5 to 45 fermions held together by springs and a Gaussian core

N identical fermions move in the three-dimensional continuum at zero total momentum, with H = Σpᵢ²/2m + Σv(rᵢⱼ) over all pairs and v(r) = r² + 2 exp(−(r/0.5)²). Units are ħ = m = 1. They have three spin states. Bound the bottom E of the spectrum when these hold 2 + 2 + 1, 3 + 3 + 2, 10 + 10 + 9 or 15 + 15 + 15 particles.

Bounds are rounded outwards (lower ones down, upper ones up), with each boson energy in the summary rounded up. Gaps come from the printed numbers.

Pairs. At zero total momentum H is the sum over pairs of ap² + v with a = 2/N (Hall–Post), so an even pair is above that operator's lowest even level, and an odd pair above its lowest odd one. Even pairs outnumber odd ones by at most Σ(column − row) over the Young diagram whose columns are the spin populations.
Stars. H is also half the sum, over each choice of a central particle, of the others moving independently around it in ap² + v with a = 1/(N − 1) (Lévy-Leblond). They must fill its levels by Pauli's rule. Let Fₙ be the sum of the lowest n states; labels such as 1p count the levels within a partial wave. A spin state with n particles then contributes [(N − n)Fₙ + nFₙ₋₁]/2.
Upper bounds come from determinants of oscillator orbitals, the lowest being exp(−r²/2s), filled in the order x, y, z, xx, xy, xz, yy, …. With Q quanta, their internal kinetic energy is (Q + (3/2)(N − 1))/2s, and their potential energy is a sum of Talmi integrals Iₖ, the means of v in the densities r²ᵏ exp(−r²/2s). As v is convex in r², any tangent α + λr² lies below it, and that solvable problem bounds E from the same side (envelope theory).

N = 2 + 2 + 1. At a = 2/5 the even and odd levels are at least 2.159 and 3.241. The diagram gives 2, so at least 4 of the 10 pairs are odd, and E ≥ 6 × 2.159 + 4 × 3.241 ≥ 25.91. At a = 1/4 the lowest states are at or above 1.821 (1s) and 2.614 (1p ×3), so E ≥ 3 F₂ + 4 F₁ = 3 × 4.435 + 4 × 1.821 ≥ 20.58. The determinant has Q = 2 and ⟨H⟩ = 4/s + (23/4)I₀ + (7/2)I₁ + (3/4)I₂. At s = 0.345, I₀, I₁, … ≈ 1.3093, 1.7980, 2.4344, so ⟨H⟩ ≈ 11.594 + 15.647 and E ≤ 27.25. The tangent at r = 1.14 has α ≈ 0.06850 and λ ≈ 0.9558, so E ≥ 10α + 8√(10λ) ≥ 25.41.

N = 3 + 3 + 2. At a = 1/4 the even and odd levels are at least 1.821 and 2.614. The diagram gives 0, so at least 14 of the 28 pairs are odd, and E ≥ 14 × 1.821 + 14 × 2.614 ≥ 62.09. At a = 1/7 the lowest states are at or above 1.529 (1s) and 2.058 (1p ×3), so E ≥ 5 F₃ + 6 F₂ + F₁ = 5 × 5.645 + 6 × 3.587 + 1 × 1.529 ≥ 51.27. The determinant has Q = 5 and ⟨H⟩ = 7.75/s + 12I₀ + 12I₁ + 4I₂. At s = 0.279, I₀, I₁, … ≈ 1.181, 1.502, 1.986, so ⟨H⟩ ≈ 27.78 + 40.14 and E ≤ 67.92. The tangent at r = 1.08 has α ≈ 0.1067 and λ ≈ 0.9247, so E ≥ 28α + 15.5√(16λ) ≥ 62.60.

N = 10 + 10 + 9. At a = 2/29 the even and odd levels are at least 1.278 and 1.570. The diagram gives −98, so at least 252 of the 406 pairs are odd, and E ≥ 154 × 1.278 + 252 × 1.570 ≥ 592.4. At a = 1/28 the lowest states are at or above 1.133 (1s), 1.291 (1p ×3), 1.535 (1d ×5) and 1.829 (1f ×7), so E ≥ 19 F₁₀ + 20 F₉ + 4.5 F₈ = 19 × 14.510 + 20 × 12.681 + 4.5 × 11.146 ≥ 579.4. The determinant has Q = 43 and ⟨H⟩ = 42.5/s + (5497/64)I₀ + (2987/16)I₁ + (59/32)I₂ + (1491/16)I₃ + (2457/64)I₄. At s = 0.159, I₀, I₁, … ≈ 1.061, 1.052, 1.226, 1.481, 1.771, so ⟨H⟩ ≈ 267.3 + 495.8 and E ≤ 763.1. The tangent at r = 0.949 has α ≈ 0.2509 and λ ≈ 0.7819, so E ≥ 406α + 85√(58λ) ≥ 674.2.

N = 15 + 15 + 15. At a = 2/45 the even and odd levels are at least 1.175 and 1.371. The diagram gives −270, so at least 630 of the 990 pairs are odd, and E ≥ 360 × 1.175 + 630 × 1.371 ≥ 1286. At a = 1/44 the lowest states are at or above 1.061 (1s), 1.162 (1p ×3), 1.328 (1d ×5) and 1.538 (1f ×7), so E ≥ 45 F₁₅ + 22.5 F₁₄ = 45 × 20.415 + 22.5 × 18.877 ≥ 1343. The determinant has Q = 90 and ⟨H⟩ = 78/s + ⟨V⟩. At s = 0.13, ⟨H⟩ ≈ 600 + 1185 and E ≤ 1785. The tangent at r = 0.93 has α ≈ 0.2804 and λ ≈ 0.7485, so E ≥ 990α + 156√(90λ) ≥ 1557.

Summary. The first bound puts every pair in the even level. The gap is between the best lower bound and the upper one, relative to the trial state's kinetic energy.
N | no Pauli rule | parity | stars | envelope | upper bound | gap
2 + 2 + 1 | 21.59 | 25.91 | 20.58 | 25.41 | 27.25 | 12% (parity)
3 + 3 + 2 | 50.98 | 62.09 | 51.27 | 62.60 | 67.92 | 19% (envelope)
10 + 10 + 9 | 518.8 | 592.4 | 579.4 | 674.2 | 763.1 | 33% (envelope)
15 + 15 + 15 | 1163 | 1286 | 1343 | 1557 | 1785 | 38% (envelope)
Subtracting the energy of a Gaussian state of as many bosons proves that antisymmetry costs at least 25.91 − 21.75 = 4.16 for N = 5, 62.60 − 51.61 = 10.99 for N = 8, 674.2 − 540.5 = 133.7 for N = 29 and 1557 − 1232 = 325 for N = 45.